Superlattice of three kinds of layer, with ε₁, ε₂, ε₃, ε₄, ε₅, ε₆, ε₇ and ε₈

An infinite stack has layers of kinds A, B and C. A bracket is 1 if the layers that end at i match it, forwards or backwards, and 0 otherwise, where a dot matches any layer. The energy is the sum over i of w = ε₁[C] + ε₂[AB] + ε₃[AC] + ε₄[BC] + ε₅[ABC] + ε₆[B.B] + ε₇[B.C] + ε₈[C.C]. Bound the least energy per layer, E₀, over all sequences, for (ε₁, ε₂, ε₃, ε₄, ε₅, ε₆, ε₇, ε₈) = (5, 6, −3, −5, 2, 3, 2, 2), (6, −3, −3, −5, 3, 3, −2, 2) and (4, 3, −7, −2, −6, −2, −6, 3).

A sequence is a walk v → v′ on 9 states, the last two symbols, and w(x) is the cost of appending x. For any function u, u(v′) − u(v) telescopes, so E₀ ≥ min [w + u(v′) − u(v)] over all steps. Any cycle's mean cost is an upper bound, and the best u reaches the minimum mean cycle.

For (5, 6, −3, −5, 2, 3, 2, 2), no step is cheaper than appending B to AC, so E₀ ≥ −5. Let fₖ(v) = min [w + fₖ₋₁(v′)], with f₀ = 0, be the least cost of k steps from v.

v | w(A) | w(B) | w(C) | f₁ | f₂ | f₃ | f₄
AA | 0 | 6 | 2 | 0 | −3 | −3 | −4
AB | 6 | 0 | 2 | 0 | −1 | −1 | −2
AC | −3 | −5 | 5 | −5 | −3 | −6 | −6
BA | 0 | 9 | 4 | 0 | −1 | −3 | −3
BB | 6 | 3 | 2 | 2 | −1 | −1 | −2
BC | −3 | −2 | 7 | −3 | −3 | −4 | −6
CA | 0 | 8 | 4 | 0 | −1 | −3 | −3
CB | 8 | 2 | 2 | 2 | −1 | −1 | −2
CC | −3 | −3 | 7 | −3 | −3 | −4 | −6

Cutting the walk into free pieces of k steps gives E₀ ≥ min fₖ/k = −5, −3/2, −2, −3/2. Karp's algorithm finds the cycle (AACBC), which gives E₀ ≤ −4/5, leaving gaps of 51%, 8.4%, 14%, 8.4%. Gaps are relative to the full range of the energy per layer, from the minimum to the maximum mean cycle, 83/10. Take u = min [fₖ + (4/5)k] over k = 0 to 4. Then no excess Δ = w + u(v′) − u(v) + 4/5 is negative:

v | u | Δ(A) | Δ(B) | Δ(C)
AA | −7/5 | 4/5 | 41/5 | 0
AB | 0 | 31/5 | 4/5 | 0
AC | −21/5 | 7/5 | 0 | 36/5
BA | −3/5 | 0 | 52/5 | 6/5
BB | 0 | 31/5 | 19/5 | 0
BC | −14/5 | 0 | 8/5 | 39/5
CA | −3/5 | 0 | 47/5 | 6/5
CB | 0 | 41/5 | 14/5 | 0
CC | −14/5 | 0 | 3/5 | 39/5

Δ vanishes along BC → CA → AA → AC → CB → BC, which repeats (AACBC), so E₀ = (2ε₁ + 2ε₃ + 2ε₄ + ε₈)/5 = −4/5. No other cycle ties. A cheapest fault, …(AACBC) AAACBC (AACBC)…, pays 4/5 on AA → AA. Now vary ε₈ alone. As E₀ is concave, certificates at the crossings and limits (not shown) prove the whole table.

a ground state | E₀ | range
(C) | 5 + ε₈ | ε₈ ≤ −13
(ACBC) | (ε₈ − 3)/2 | −13 ≤ ε₈ ≤ 1
(AACBC) | (ε₈ − 6)/5 | 1 ≤ ε₈ ≤ 13/3
(AAC) | −1/3 | ε₈ ≥ 13/3

For (6, −3, −3, −5, 3, 3, −2, 2), no step is cheaper than appending B to CC, so E₀ ≥ −5 − 2 = −7.

v | w(A) | w(B) | w(C) | f₁ | f₂ | f₃ | f₄ | f₅ | f₆
AA | 0 | −3 | 3 | −3 | −6 | −6 | −10 | −13 | −16
AB | −3 | 0 | 4 | −3 | −3 | −7 | −10 | −13 | −13
AC | −3 | −5 | 6 | −5 | −8 | −11 | −11 | −16 | −19
BA | 0 | 0 | 1 | 0 | −4 | −7 | −10 | −10 | −15
BB | −3 | 3 | −1 | −3 | −4 | −9 | −12 | −13 | −16
BC | −3 | −2 | 4 | −3 | −8 | −11 | −11 | −15 | −18
CA | 0 | −5 | 5 | −5 | −8 | −8 | −12 | −15 | −18
CB | 0 | −2 | 3 | −2 | −5 | −6 | −11 | −14 | −15
CC | −3 | −7 | 8 | −7 | −9 | −12 | −13 | −18 | −21

So E₀ ≥ min fₖ/k = −7, −9/2, −4, −13/4, −18/5, −7/2. Karp's algorithm finds the cycle (ABACBBC), which gives E₀ ≤ −18/7, leaving gaps of 42%, 18%, 14%, 6.4%, 9.7%, 8.8%. Gaps are relative to the full range, 74/7. Take u = min [fₖ + (18/7)k] over k = 0 to 6. Then no excess Δ = w + u(v′) − u(v) + 18/7 is negative:

v | u | Δ(A) | Δ(B) | Δ(C)
AA | −6/7 | 18/7 | 0 | 20/7
AB | −3/7 | 0 | 9/7 | 26/7
AC | −25/7 | 2/7 | 0 | 46/7
BA | 0 | 12/7 | 15/7 | 0
BB | −12/7 | 9/7 | 39/7 | 0
BC | −23/7 | 0 | 19/7 | 30/7
CA | −20/7 | 32/7 | 0 | 48/7
CB | −8/7 | 26/7 | 0 | 24/7
CC | −39/7 | 16/7 | 0 | 74/7

Δ vanishes along BC → CA → AB → BA → AC → CB → BB → BC, which repeats (ABACBBC), so E₀ = (2ε₁ + 2ε₂ + 2ε₃ + 2ε₄ + 4ε₇)/7 = −18/7. No other cycle ties. A cheapest fault, …(ABACBBC) ABACABACBBC (ABACBBC)…, pays 2/7 on AC → CA. Now vary ε₄ alone.

a ground state | E₀ | range
(BC) | (11 + 2ε₄)/2 | ε₄ ≤ −23/2
(BBC) | (5 + 2ε₄)/3 | −23/2 ≤ ε₄ ≤ −59/8
(ABACBBC) | (2ε₄ − 8)/7 | −59/8 ≤ ε₄ ≤ −19/4
(ABAC) | −5/2 | ε₄ ≥ −19/4

For (4, 3, −7, −2, −6, −2, −6, 3), no step is cheaper than appending C to BA, so E₀ ≥ 4 − 7 − 6 = −9.

v | w(A) | w(B) | w(C) | f₁ | f₂ | f₃ | f₄ | f₅ | f₆
AA | 0 | 3 | −3 | −3 | −10 | −13 | −17 | −24 | −27
AB | 3 | 0 | −4 | −4 | −11 | −14 | −20 | −27 | −33
AC | −7 | −2 | 4 | −7 | −10 | −14 | −21 | −24 | −30
BA | 0 | 1 | −9 | −9 | −16 | −19 | −23 | −30 | −33
BB | 3 | −2 | −4 | −4 | −11 | −14 | −20 | −27 | −33
BC | −7 | −4 | −2 | −7 | −10 | −16 | −23 | −29 | −32
CA | 0 | −3 | 0 | −3 | −7 | −14 | −17 | −23 | −30
CB | −3 | −6 | 5 | −6 | −12 | −19 | −22 | −26 | −33
CC | −7 | −8 | 7 | −8 | −14 | −20 | −27 | −30 | −34

So E₀ ≥ min fₖ/k = −9, −8, −20/3, −27/4, −6, −17/3. Karp's algorithm finds the cycle (ABCCBAC), which gives E₀ ≤ −36/7, leaving gaps of 32%, 24%, 13%, 13%, 7.1%, 4.3%. Gaps are relative to the full range, 85/7. Take u = min [fₖ + (36/7)k] over k = 0 to 6. Then no excess Δ = w + u(v′) − u(v) + 36/7 is negative:

v | u | Δ(A) | Δ(B) | Δ(C)
AA | 0 | 36/7 | 6 | 2/7
AB | −15/7 | 32/7 | 36/7 | 0
AC | −13/7 | 0 | 10/7 | 32/7
BA | −40/7 | 76/7 | 68/7 | 0
BB | −15/7 | 32/7 | 22/7 | 0
BC | −23/7 | 10/7 | 6/7 | 0
CA | 0 | 36/7 | 0 | 23/7
CB | −25/7 | 0 | 4/7 | 73/7
CC | −45/7 | 32/7 | 0 | 85/7

Δ vanishes along AC → CA → AB → BC → CC → CB → BA → AC, which repeats (ABCCBAC), so E₀ = (3ε₁ + 2ε₂ + 2ε₃ + 2ε₄ + 2ε₅ + 4ε₇)/7 = −36/7. No other cycle ties. A cheapest fault, …(ABCCBAC) ABCCBBCCBAC (ABCCBAC)…, pays 4/7 on CB → BB. Now vary ε₄ alone.

a ground state | E₀ | range
(BC) | (5 + 2ε₄)/2 | ε₄ ≤ −35/2
(BBC) | (2ε₄ − 10)/3 | −35/2 ≤ ε₄ ≤ −4
(BBCC) | (ε₄ − 8)/2 | −4 ≤ ε₄ ≤ −8/3
(ABCCBAC) | (2ε₄ − 32)/7 | −8/3 ≤ ε₄ ≤ 2
(ABAC) | −4 | ε₄ ≥ 2